Weighted clusters for the spin-1/2 ring-exchange model on the diamond-decorated CdSO₄ net, J = (1, 1, 0.5, 1), K = 0.1

Spins 1/2 sit on the infinite CdSO₄ net with every bond replaced by a bonded pair of sites, each joined to both its ends. Its 3D cell has ten sites (A1, A2, B1 to B4, C1 to C4), and B1(−1,0,0) is B1 shifted by (−1,0,0) cells. Each cell's 20 bonds form four symmetry classes:
class 1, J₁ = 1: A1–B1, A1–B1(−1,0,0), A1–B2, A1–B2(−1,0,0), A2–B3, A2–B3(0,1,0), A2–B4, A2–B4(0,1,0) (making one-dimensional strands)
class 2, J₂ = 1: B1–B2, B3–B4 (making dimers)
class 3, J₃ = 0.5: A1–C1, A1–C2, A1–C3(0,0,1), A1–C4(0,0,1), A2–C1, A2–C2, A2–C3, A2–C4 (making one-dimensional strands)
class 4, J₄ = 1: C1–C2, C3–C4 (making dimers)
H = Σ J Sᵢ·Sⱼ + K Σ R counts each bond once, with K = 0.1 and ħ = 1. Each cell has a term R on the rings A1–B1–A1(1,0,0)–B2 and A2–B3(0,1,0)–A2(0,1,0)–B4(0,1,0). It is the cyclic permutation of the four spins plus its inverse. Bound the ground-state energy per site, e.

Bounds are rounded outwards (lower ones down, upper ones up), and a tiny safety margin can shift even round values. Gaps and percentages come from the printed numbers.

Let c₁, c₂, c₃, c₄ be the means of ⟨S·S⟩ over each class and r that of ⟨R⟩ over the rings. Then e = 0.8 c₁ + 0.2 c₂ + 0.4 c₃ + 0.2 c₄ + 0.02 r. One bond has S·S = −3/4, 1/4 at total spin 0, 1, with levels −0.75, 0.25 in classes 1, 2 and 4; −0.375, 0.125 in class 3. R lies between −2 and 2. Term by term, e ≥ −(6/5) × 0.75 − (4/5) × 0.375 − (1/5) × 0.2 = −1.2400.

Any state bounds e from above. These repeat a unit along the given cell vectors, perhaps with commuting or disjoint gates on top, so that interval arithmetic can evaluate them on the infinite lattice.
optimized unit | repeated by | e ≤
ten unentangled spins | (1,0,0) (0,1,0) (0,0,1) | −0.225 + 10⁻⁶
two 10-site clusters | (1,1,0) (1,0,−1) (1,−1,0) | −0.3849
two 10-site clusters joined by two 4-site gates | (1,1,0) (1,0,−1) (1,−1,0) | −0.3849

For Anderson's cluster bound, spread one cell's total couplings, 8 for c₁, 2 for c₂, 4 for c₃, 2 for c₄ and 0.2 for r, over the matching terms in a cluster, to make an operator W. Averaged over its symmetry copies, ⟨W⟩ = 10e in the ground state, so e ≥ λ/10 for its lowest eigenvalue λ. The weights can be tuned, and other terms added with weights that cancel over equivalent places, since neither changes that average. These are five of 38 clusters tried with tuned weights, each the best trade-off of bound and simplicity in its size range, except IV, picked as a weaker contrast:
I, a triangle with four of its seven neighbours and two further sites: A2, C1, C2, B3, B4, B3(0,1,0), B4(0,1,0), A2(0,1,0), A2(0,−1,0)
II, a triangle with its seven neighbours and two further sites: A1, B1, B2, A1(1,0,0), B1(−1,0,0), B2(−1,0,0), B1(1,0,0), B2(1,0,0), C1, C2, C3(0,0,1), C4(0,0,1)
III, a triangle with its seven neighbours and three further sites: A1, B1, B2, A1(1,0,0), B1(1,0,0), B2(1,0,0), A1(2,0,0), B1(−1,0,0), B2(−1,0,0), C1, C2, C3(0,0,1), C4(0,0,1)
IV, A1 with its eight neighbours and four further sites: A1, B1, B2, B1(−1,0,0), B2(−1,0,0), A1(1,0,0), A1(−1,0,0), C1, C2, C3(0,0,1), C4(0,0,1), A2, A2(0,0,1)
V, a triangle with its seven neighbours and six further sites: A1, B1, B2, A1(1,0,0), B1(−1,0,0), B2(−1,0,0), A1(−1,0,0), B1(1,0,0), B2(1,0,0), A1(2,0,0), B1(−2,0,0), B2(−2,0,0), C1, C2, C3(0,0,1), C4(0,0,1)

The table has certified lower bounds on e, with the number of free weights in brackets. The gap is from a row's best bound to the best trial state's energy, relative to 0.3899, that state's depth below the infinite-temperature energy 0.005.
cluster | sites | bonds by class | equal weights | tuned weights | added pair terms | added four-site terms | gap | seconds
I | 9 | 8+2+2+1 | −0.4186 | −0.3941 (1) | none free | none free | 2.4% | 0.1
II | 12 | 8+3+4+2 | −0.4000 | −0.3876 (5) | −0.3876 (10) | −0.3874 (103) | 0.64% | 0.9
III | 13 | 10+3+4+2 | −0.4179 | −0.3872 (7) | −0.3859 (14) | −0.3858 (128) | 0.23% | 4
IV | 13 | 8+2+8+2 | −0.4186 | −0.3941 (2) | none free | none free | 2.4% | 0.7
V | 16 | 14+4+4+2 | −0.4100 | −0.3857 (11) | −0.3857 (31) | not run | 0.21% | 18
On V, tuned weights close 97% of the gap from −0.4100 and added pair terms none. The 12 sites of II beat the 13 of IV by 0.0067.

Number the sites of II from 1 to 12. Each row's terms share its weight evenly.
for | terms | equal weight | mean in a ground state of that W | tuned weight
c₁ | 1–2, 1–3 | 2 | −0.351 | 2.52
c₁ | 1–5, 1–6 | 2 | −0.228 | 1.49
c₁ | 2–4, 3–4 | 2 | −0.351 | 2.51
c₁ | 4–7, 4–8 | 2 | −0.228 | 1.48
c₂ | 2–3 | 2/3 | 0.250 | 1.24
c₂ | 5–6 | 2/3 | −0.250 | 0.38
c₂ | 7–8 | 2/3 | −0.250 | 0.38
c₃ | 1–9, 1–10, 1–11, 1–12 | 4 | 0.000 | 4
c₄ | 9–10, 11–12 | 2 | −0.750 | 2
r | 1–2–4–3 | 0.2 | −0.075 | 0.2
Equal weights let c₂ be −0.250 on 7–8 but 0.250 on the equivalent 2–3. Tuning gives these two terms the weights 0.38 and 1.2, and both means become −0.235 in a mixture of the tuned W's lowest states. For total Sᶻ = 0, 1, 2, 3, 4, W's lowest levels are −3.8764, −3.8764, −3.8739, −3.4150, −2.9275, and no other sector goes below the least of them. With these rounded weights, interval Cholesky factorization proves W ≥ −3.8764, so e ≥ −0.3877. The table's −0.3876 comes from a separate certificate, with the weights tuned to seven decimals.

The best lower bound is the table's entry for V with tuned weights, whose certificate isn't printed. So −0.3857 ≤ e ≤ −0.3849. Diagonalizing 20 sites with periods (1,1,0) (1,−1,0) (0,0,1) gives an uncertified −0.3962, which the lower bound rules out for the infinite lattice.

Retuning cluster III, without added terms, at other values of K gives these bounds, beside some of its uncertified means:
K | e ≥ | r
−0.5 | −0.4788 | 0.81
−0.3 | −0.4468 | 0.79
−0.1 | −0.4153 | 0.78
0.3 | −0.3982 | −1.44
0.5 | −0.4581 | −1.53
0.9 | −0.5812 | −1.54
Used as a trial state at another K, the original ground state has energy e + (0.2 r)(K − 0.1), which can't be below that row's bound. Since e ≤ −0.3849, K = 0.3 gives r ≥ (−0.3982 + 0.3849)/0.04 ≥ −0.333 and K = −0.1 gives r ≤ (−0.4153 + 0.3849)/(−0.04) ≤ 0.760.